Closed walks for free fermions on the infinite pyrochlore lattice

Each site has one fermion mode, and the number of particles is free. Letters name the sites of a cell, subscripts give the cell's coordinates, and H is the sum of h over all translations. Enclose the ground-state energy per cell, e₀, for
  (a) h = (−a₀₀₀†b₀₀₀ − a₀₀₀†c₀₀₀ − a₀₀₀†d₀₀₀ − b₀₀₀†c₀₀₀ − b₀₀₀†d₀₀₀ − c₀₀₀†d₀₀₀ − b₀₀₀†a₁₀₀ − c₀₀₀†a₀₁₀ − d₀₀₀†a₀₀₁ − c₁₀₀†b₀₁₀ − d₁₀₀†b₀₀₁ − d₀₁₀†c₀₀₁ + h.c.)
  (b) h = (−a₀₀₀†b₀₀₀ − a₀₀₀†c₀₀₀ − a₀₀₀†d₀₀₀ − b₀₀₀†c₀₀₀ − b₀₀₀†d₀₀₀ − c₀₀₀†d₀₀₀ − b₀₀₀†a₁₀₀ − c₀₀₀†a₀₁₀ − d₀₀₀†a₀₀₁ − c₁₀₀†b₀₁₀ − d₁₀₀†b₀₀₁ − d₀₁₀†c₀₀₁ + h.c.) + a₀₀₀†a₀₀₀ + b₀₀₀†b₀₀₀ + c₀₀₀†c₀₀₀ + d₀₀₀†d₀₀₀
  (c) h = (a₀₀₀†b₀₀₀ + a₀₀₀†c₀₀₀ + a₀₀₀†d₀₀₀ + b₀₀₀†c₀₀₀ + b₀₀₀†d₀₀₀ + c₀₀₀†d₀₀₀ − b₀₀₀†a₁₀₀ − c₀₀₀†a₀₁₀ − d₀₀₀†a₀₀₁ − c₁₀₀†b₀₁₀ − d₁₀₀†b₀₀₁ − d₀₁₀†c₀₀₁ + h.c.)
  (d) h = (−2a₀₀₀†b₀₀₀ − 2a₀₀₀†c₀₀₀ − 2a₀₀₀†d₀₀₀ − 2b₀₀₀†c₀₀₀ − 2b₀₀₀†d₀₀₀ − 2c₀₀₀†d₀₀₀ − b₀₀₀†a₁₀₀ − c₀₀₀†a₀₁₀ − d₀₀₀†a₀₀₁ − c₁₀₀†b₀₁₀ − d₁₀₀†b₀₀₁ − d₀₁₀†c₀₀₁ + h.c.) + 2a₀₀₀†a₀₀₀ + 2b₀₀₀†b₀₀₀ + 2c₀₀₀†c₀₀₀ + 2d₀₀₀†d₀₀₀

Bounds, including intermediate ones, are rounded outwards (lower ones down, upper ones up). Percentages come from the rounded numbers as printed.

(a) Let T be the one-particle matrix, with traces per cell. Filling its negative levels gives e₀ = (tr T − S)/2, with S = tr |T|. S is bounded through the traces of powers of T, which are sums over closed walks. Here tr T = 0. Applied to each site's unit vector, T, T² and T³ give the nonzero amplitudes (with × marking repeats)
  site a (and b, c, d, in another order): {−1 ×6}, {1 ×18, 2 ×6, 6}, {−13 ×6, −12, −4 ×18, −2 ×6, −1 ×42}
Their squared norms add up to tr T² = 4·6 = 24, tr T⁴ = 4·78 = 312 and tr T⁶ = 4·1512 = 6048. By Hölder's inequality, √((tr T²)³/tr T⁴) ≤ S ≤ √(n tr T²) for n sites. That is √(24³/312) ≤ S ≤ √(4·24), or 6.6564 ≤ S ≤ 9.7980.

By the rows' sums of absolute values, every level has a size x between 0 and 6. Sum over the levels a polynomial that is nonnegative there, and whose only odd power is x:
  (x − 2)²(6 − x)(x + 10) = −x⁴ + 72x² − 256x + 240, so S ≤ (−312 + 72·24 + 240·4)/256 = 297/32 ≤ 9.2813
  (x² − 7x + 10)²(x² + 14x + 59) = x⁶ − 68x⁴ + 2211x² − 6860x + 5900, so S ≤ (6048 − 68·312 + 2211·24 + 5900·4)/6860 ≤ 8.9645
  x(x − 3)²(6 − x)(2x² + 24x + 81) = −2x⁶ + 117x⁴ − 2349x² + 4374x, so S ≥ (2·6048 − 117·312 + 2349·24)/4374 = 592/81 ≥ 7.3086
Finally, e₀ = −S/2.

Hence −4.4823 ≤ e₀ ≤ −3.6543, a gap of 23% of the upper bound's depth below the spectrum's mean (at 0). A grid of wavevectors gives −4.27 (uncertified).

(b) Here tr T = 4. Applied to each site's unit vector, T, T² and T³ give the nonzero amplitudes
  site a (and b, c, d): {−1 ×6, 1}, {1 ×18, 7}, {−10 ×6, −2 ×6, −1 ×60, 7}
So tr T² = 4·7 = 28, tr T⁴ = 4·67 = 268 and tr T⁶ = 4·733 = 2932. By Hölder's inequality, √(28³/268) ≤ S ≤ √(4·28), or 9.0504 ≤ S ≤ 10.5831.

Now x ≤ 7:
  (2x − 5)²(7 − x)(x + 12) = −4x⁴ + 411x² − 1805x + 2100, so S ≤ (−4·268 + 411·28 + 2100·4)/1805 ≤ 10.4355
  (x² − 5x + 6)²(x² + 10x + 31) = x⁶ − 32x⁴ + 583x² − 1500x + 1116, so S ≤ (2932 − 32·268 + 583·28 + 1116·4)/1500 = 10.096
  x(x − 3)²(7 − x)(13x² + 169x + 600) = −13x⁶ + 934x⁴ − 19953x² + 37800x, so S ≥ (13·2932 − 934·268 + 19953·28)/37800 ≥ 9.1663
Finally, e₀ = (4 − S)/2.

Hence −3.048 ≤ e₀ ≤ −2.5831, a gap of 10% of the upper bound's depth below the spectrum's mean (at 2). A grid of wavevectors gives −2.87.

(c) Here tr T = 0. Applied to each site's unit vector, T, T² and T³ give the nonzero amplitudes
  site a (and b, c, d): {−1 ×3, 1 ×3}, {−1 ×18, 2 ×6, 6}, {−13 ×3, −1 ×21, 1 ×21, 13 ×3}
So tr T² = 4·6 = 24, tr T⁴ = 4·78 = 312 and tr T⁶ = 4·1056 = 4224. By Hölder's inequality, √(24³/312) ≤ S ≤ √(4·24), or 6.6564 ≤ S ≤ 9.7980.

Now x ≤ 6:
  (x − 2)²(6 − x)(x + 10) = −x⁴ + 72x² − 256x + 240, so S ≤ (−312 + 72·24 + 240·4)/256 = 297/32 ≤ 9.2813
  (2x² − 8x + 3)²(2x² + 16x + 35) = 8x⁶ − 220x⁴ + 1910x² − 1536x + 315, so S ≤ (8·4224 − 220·312 + 1910·24 + 315·4)/1536 = 1021/128 ≤ 7.9766
Finally, e₀ = −S/2.

Hence −3.9883 ≤ e₀ ≤ −3.3282, a gap of 20% of the upper bound's depth below the spectrum's mean (at 0). A grid of wavevectors gives −3.41.

(d) Here tr T = 8. Applied to each site's unit vector, T, T² and T³ give the nonzero amplitudes
  site a (and b, c, d): {−2 ×3, −1 ×3, 2}, {−2 ×3, 2 ×18, 19}, {−44 ×3, −31 ×3, −6 ×6, −4 ×21, −2 ×21, 44}
So tr T² = 4·19 = 76, tr T⁴ = 4·445 = 1780 and tr T⁶ = 4·11263 = 45052. By Hölder's inequality, √(76³/1780) ≤ S ≤ √(4·76), or 15.7040 ≤ S ≤ 17.4356.

Now x ≤ 11:
  (x − 4)²(11 − x)(x + 19) = −x⁴ + 257x² − 1800x + 3344, so S ≤ (−1780 + 257·76 + 3344·4)/1800 = 1297/75 ≤ 17.2934
  (x² − 8x + 15)²(x² + 16x + 79) = x⁶ − 83x⁴ + 3811x² − 15360x + 17775, so S ≤ (45052 − 83·1780 + 3811·76 + 17775·4)/15360 = 84/5 = 16.8
Finally, e₀ = (8 − S)/2.

Hence −4.4 ≤ e₀ ≤ −3.8520, a gap of 7.0% of the upper bound's depth below the spectrum's mean (at 4). A grid of wavevectors gives −4.33.